Casimir inequalities for a spin-½ Heisenberg strip with four sites and two squares per cell

Each cell n ∈ ℤ has spins aₙ, bₙ, cₙ and dₙ of length ½ (ħ = 1), and

H = Σₙ [aₙ·bₙ + aₙ·cₙ + dₙ·aₙ₊₁ + aₙ·aₙ₊₁ + bₙ·bₙ₊₁ + cₙ·dₙ].

Bound the ground-state energy per cell, e, in exact rationals by adding angular momenta.

Bounds and percentage ranges are rounded outwards (lower ends down, upper ends up), but a fraction's decimal after ≈ is rounded to the nearest. The gap and percentages come from the printed bounds.

Averaged over n, let x = ⟨aₙ·bₙ⟩, y = ⟨aₙ·cₙ + dₙ·aₙ₊₁⟩/2, z = ⟨aₙ·aₙ₊₁⟩, u = ⟨bₙ·bₙ₊₁⟩ and v = ⟨cₙ·dₙ⟩, so that e = x + 2y + z + u + v. A block here is two groups of spins, with one coupling inside each and one between them. The pairs in a group of total length A add up to [A(A + 1) − Σs(s + 1)]/2, and groups of lengths A ≥ B have a scalar product in [−B(A + 1), AB]. A block's lowest level, averaged over its images under the lattice's symmetries, is a linear inequality on the means, and a linear program combines these.

Single bonds give x ≥ −3/4, y ≥ −3/4, z ≥ −3/4, u ≥ −3/4 and v ≥ −3/4, so e ≥ −3/4 − 3/2 − 3/4 − 3/4 − 3/4 = −9/2 = −4.5.

Blocks of three spins:
- b₂·(b₁ + a₂) ≥ −½×(1 + 1), so x + u ≥ −1 (the last optimum had −3/2).
- a₂·(d₁ + c₂) ≥ −½×(1 + 1), so y ≥ −1/2 (was −3/4).
- d₁·(c₁ + a₂) ≥ −½×(1 + 1), so y + v ≥ −1 (was −3/2).
- a₂·(a₁ + a₃) ≥ −½×(1 + 1), so z ≥ −1/2 (was −3/4).
Then e = (x + u) + y + (y + v) + z ≥ −1 − 1/2 − 1 − 1/2 = −3. An optimal point is x = −1/2, y = −1/2, z = −1/2, u = −1/2, v = −1/2.

Blocks of four spins:
- a₁·(b₁ + c₁ + a₂) ≥ −½×(3/2 + 1), so x + y + z ≥ −5/4 (was −3/2).
- b₂·(b₁ + a₂ + b₃) ≥ −½×(3/2 + 1), so x + 2u ≥ −5/4 (was −3/2).
- a₂·(d₁ + c₂ + a₃) ≥ −½×(3/2 + 1), so 2y + z ≥ −5/4 (was −3/2).
- a₂·(a₁ + d₁ + a₃) ≥ −½×(3/2 + 1), so y + 2z ≥ −5/4 (was −3/2).
Then e = (1/2)(x + y + z) + (1/2)(x + 2u) + (1/6)(2y + z) + (1/6)(y + 2z) + (y + v) ≥ −5/8 − 5/8 − 5/24 − 5/24 − 1 = −8/3 ≈ −2.6667. An optimal point is x = −5/12, y = −5/12, z = −5/12, u = −5/12, v = −7/12.

Blocks of five spins:
- a₂·(d₁ + b₂ + c₂ + a₃) ≥ −½×(2 + 1), so x + 2y + z ≥ −3/2 (was −5/3).
- a₂·(a₁ + d₁ + b₂ + a₃) ≥ −½×(2 + 1), so x + y + 2z ≥ −3/2 (was −5/3).
- a₂·(a₁ + d₁ + c₂ + a₃) ≥ −½×(2 + 1), so y + z ≥ −3/4 (was −5/6).
Then e = (1/4)(x + 2y + z) + (1/4)(x + y + 2z) + (1/2)(x + 2u) + (1/4)(y + z) + (y + v) ≥ −3/8 − 3/8 − 5/8 − 3/16 − 1 = −41/16 = −2.5625. An optimal point is x = −3/8, y = −3/8, z = −3/8, u = −7/16, v = −5/8.

Blocks of six spins:
- a₂·(a₁ + d₁ + b₂ + c₂ + a₃) ≥ −½×(5/2 + 1), so x + 2y + 2z ≥ −7/4 (was −15/8).
Then e = (1/2)(x + 2y + 2z) + (1/2)(x + 2u) + (y + v) ≥ −7/8 − 5/8 − 1 = −5/2 = −2.5. An optimal point is x = −3/4, y = −1/4, z = −1/4, u = −1/4, v = −3/4.

All two-group blocks of up to six among nine consecutive spins (ordered a₁, b₁, c₁, d₁, a₂, …), with 21 unknowns, stay at −5/2.

From above, take products of blocks in which two groups at full length are coupled to their least total spin. The projection theorem gives the moments, and a bond between blocks has their product. Periods of 1 and 2 cells were searched.
- Single spins, repeated every two cells: point a₁, d₁, b₂, c₂ up and b₁, c₁, a₂, d₂ down. Then x = −1/4, y = −1/4, z = −1/4, u = −1/4 and v = −1/4, so e ≤ −3/2 = −1.5.
- Pairs: nothing lower was found.
- Up to five spins, repeated every two cells: couple a₁ + b₂ (spin 1) with b₁ + a₂ (spin 1) to a singlet, so that, for example, ⟨a₁·b₁⟩ = −1/2; couple c₁ with d₁ to a singlet, so that ⟨c₁·d₁⟩ = −3/4; likewise c₂ with d₂. Then x = −1/2, y = 0, z = (−1/2 + 0)/2 = −1/4, u = (−1/2 + 0)/2 = −1/4 and v = −3/4, so e ≤ −7/4 = −1.75.

Numerically, locally translation-invariant density matrices on 11 spins certify e ≥ −2.305 (1 s for the best cluster tried), and a matrix-product state of bond dimension 32 certifies e ≤ −2.214 (1 s). The gap between the rational bounds −5/2 and −7/4 is 0.750, about 34% of |e| ≈ 2.214. By the numerical bounds, the rational lower bound's own error is 26 to 39% of that gap.

The matrix-product state has x = −0.352, y = −0.306, z = −0.283, u = −0.375 and v = −0.593 (uncertified). Its excess over −5/2, which includes its own error, is the sum of each inequality's slack times its multiplier:

inequality | slack | multiplier | product
x + 2y + 2z ≥ −7/4 | 0.220 | 1/2 | 0.110
x + 2u ≥ −5/4 | 0.148 | 1/2 | 0.074
y + v ≥ −1 | 0.101 | 1 | 0.101

These products, from the rounded means, add up to 0.285.

With coupling J on the v bonds, e = x + 2y + z + u + Jv. The inequalities above give:

J | optimal x, y, z, u, v | e ≥
0 to 1 | −1/4, −1/2, −1/4, −1/2, −1/2 | −2 − (1/2)J
1 to 4 | −3/4, −1/4, −1/4, −1/4, −3/4 | −7/4 − (3/4)J